A massless particle in the sech well in two dimensions: local-energy bounds for a nonlocal operator

In the continuum in two dimensions (ħ = c = 1), H = |p| + V(r), where |p| = √(−∇²) and V = −30 sech(r). Bound the lowest level E for m = 0, |m| = 1 and |m| = 3. Gaps are relative to the binding energy.

Bounds are rounded outwards (lower ones down, upper ones up). Gaps come from the printed numbers.

Dividing out r^|m| turns each sector into the radial problem in D = 2 + 2|m| dimensions. The kernel of |p| is negative off the diagonal, so Barta's inequality survives: E ≥ inf L, with L = V + (|p|ψ)/ψ, for any positive ψ. Take ψ = z^h Q(z), with z = a²/(a² + r²), h = (D + 1)/2 and a polynomial Q. Since z^h is the Poisson kernel, |p| acts on it by a derivative in a, and further derivatives give |p|z^(h+j) = z^h Tⱼ(z)/a, with T₀ = 2hz − 1 and Tⱼ₊₁ = Tⱼ + [Tⱼ/2 − (1 − z)(hTⱼ + zTⱼ′)]/(h + j). For each number of terms, a is chosen anew and linear programs choose Q, which is rounded to integers, and interval arithmetic proves each infimum. The tables show L at a few radii, the Ritz upper bound from the same functions, and the gap between the two bounds.

For m = 0, D = 2, and the recursion starts with T₀ = −1 + 3z, T₁ = −1/3 − 2z + 5z², T₂ = −1/5 − 3z/5 − 3z² + 7z³ and T₃ = −1/7 − 12z/35 − 6z²/7 − 4z³ + 9z⁴.
- a = 0.5 and Q = 1 give L = V + (−2 + 6z) ≥ −26.3, tightest at r ≈ 0.28. This ψ has ⟨|p|⟩ = 2 and ⟨V⟩ ≈ −27.307.
- a = 0.6 and Q = 1 + 16z give L = V + (−95 − 435z + 1200z²)/(9Q) ≥ −26.12, tightest at r ≈ 0.36.
- a = 0.8 and Q = 2 − 13z + 37z² give L = V + (−76 + 147z − 2640z² + 3885z³)/(12Q) ≥ −25.897, tightest at r ≈ 0.35.
- a = 0.8 and Q = 6 − 31z + 60z² − 15z³ give L = V + (−580 + 5160z − 33825z² + 50400z³ − 14175z⁴)/(84Q) ≥ −25.863, tightest at r ≈ 0.29.
- a = 1 and Q = 121 − 1159z + 4931z² − 9511z³ + 9514z⁴ − 2210z⁵ give L ≥ −25.8425, tightest at r ≈ 0.24.
terms | L(0.05) | L(0.15) | L(0.3) | L(0.6) | L(1.5) | lower | upper | gap | lower bound's time
1 | −26.02 | −26.16 | −26.29 | −24.85 | −14.15 | −26.3 | −25.307 | 3.8% | 10 ms
2 | −25.64 | −25.80 | −26.08 | −25.46 | −17.33 | −26.12 | −25.829 | 1.1% | 0.2 s
3 | −25.787 | −25.825 | −25.891 | −25.729 | −24.40 | −25.897 | −25.8403 | 0.22% | 0.2 s
4 | −25.846 | −25.854 | −25.863 | −25.829 | −16.38 | −25.863 | −25.8405 | 0.087% | 0.3 s
6 | −25.8418 | −25.8422 | −25.8424 | −25.8422 | −25.741 | −25.8425 | −25.84126 | 0.0048% | 0.5 s
With up to eight terms Ritz reaches −25.84126, which leaves a gap of 0.0048% of the binding energy, itself about 25.8.

For |m| = 1, D = 4, and the recursion starts with T₀ = −1 + 5z, T₁ = −1/5 − 2z + 7z², T₂ = −3/35 − 3z/7 − 3z² + 9z³ and T₃ = −1/21 − 4z/21 − 2z²/3 − 4z³ + 11z⁴.
- a = 0.5 and Q = 1 give L = V + (−2 + 10z) ≥ −23.68, tightest at r ≈ 0.44. This ψ has ⟨|p|⟩ = 4 and ⟨V⟩ ≈ −26.949.
- a = 0.6 and Q = 1 + 2z give L = V + (−7 + 5z + 70z²)/(3Q) ≥ −23.57, tightest at r ≈ 0.43.
- a = 0.8 and Q = 1 − 8z + 27z² give L = V + (−60 + 330z − 4795z² + 8505z³)/(28Q) ≥ −23.29, tightest at r ≈ 0.45.
- a = 0.8 and Q = 20 − 114z + 227z² − 82z³ give L = V + (−1339 + 25865z − 149555z² + 248955z³ − 94710z⁴)/(84Q) ≥ −23.186, tightest at r ≈ 0.36.
- a = 1 and Q = 667 − 6578z + 26799z² − 53250z³ + 53425z⁴ − 14817z⁵ give L ≥ −23.16793, tightest at r ≈ 0, 0.33 and 0.65.
terms | L(0.08) | L(0.25) | L(0.5) | L(1) | L(2.5) | lower | upper | gap | lower bound's time
1 | −22.15 | −23.09 | −23.60 | −19.44 | −6.51 | −23.68 | −22.949 | 3.2% | 10 ms
2 | −22.54 | −23.16 | −23.50 | −19.61 | −6.85 | −23.57 | −23.127 | 1.9% | 0.2 s
3 | −22.92 | −23.12 | −23.27 | −22.24 | −9.55 | −23.29 | −23.165 | 0.54% | 0.3 s
4 | −23.180 | −23.182 | −23.177 | −22.692 | −4.93 | −23.186 | −23.1656 | 0.088% | 0.3 s
6 | −23.16787 | −23.16787 | −23.16771 | −23.1447 | −5.96 | −23.16793 | −23.167065 | 0.0037% | 0.6 s
With up to eight terms Ritz reaches −23.167077, which leaves a gap of 0.0037% of the binding energy, itself about 23.2.

For |m| = 3, D = 8, and the recursion starts with T₀ = −1 + 9z, T₁ = −1/9 − 2z + 11z², T₂ = −1/33 − 3z/11 − 3z² + 13z³ and T₃ = −5/429 − 12z/143 − 6z²/13 − 4z³ + 15z⁴.
- a = 0.6 and Q = 1 give L = V + (−5 + 45z)/3 ≥ −19.5, tightest at r ≈ 0.56. This ψ has ⟨|p|⟩ = 20/3 and ⟨V⟩ ≈ −25.592.
- a = 0.6 and Q = 2 − z give L = V + (−85 + 900z − 495z²)/(27Q) ≥ −19.43, tightest at r ≈ 0.53.
- a = 1 and Q = 16 − 60z + 63z² give L = V + (−371 + 8145z − 28017z² + 27027z³)/(33Q) ≥ −19.19, tightest at r ≈ 0.22.
- a = 1 and Q = 1 + 18z − 99z² + 143z³ give L = V + (−5 − 36z + 1287z² − 5577z³ + 6435z⁴)/(3Q) ≥ −19.08, tightest at r ≈ 0.53.
terms | L(0.1) | L(0.3) | L(0.6) | L(1.2) | L(3) | lower | upper | gap | lower bound's time
1 | −16.92 | −18.37 | −19.47 | −15.24 | −4.07 | −19.5 | −18.925 | 3.0% | 10 ms
2 | −18.24 | −18.88 | −19.35 | −15.02 | −3.95 | −19.43 | −18.942 | 2.6% | 0.2 s
3 | −19.18 | −19.18 | −19.11 | −14.72 | −2.44 | −19.19 | −19.016 | 0.91% | 0.3 s
4 | −18.888 | −19.004 | −19.074 | −17.81 | −3.09 | −19.08 | −19.0556 | 0.13% | 0.4 s
With up to eight terms Ritz reaches −19.0559, which leaves a gap of 0.13% of the binding energy, itself about 19.1.

The step from m = 0 to |m| = 1 is between 2.6733 and 2.6755.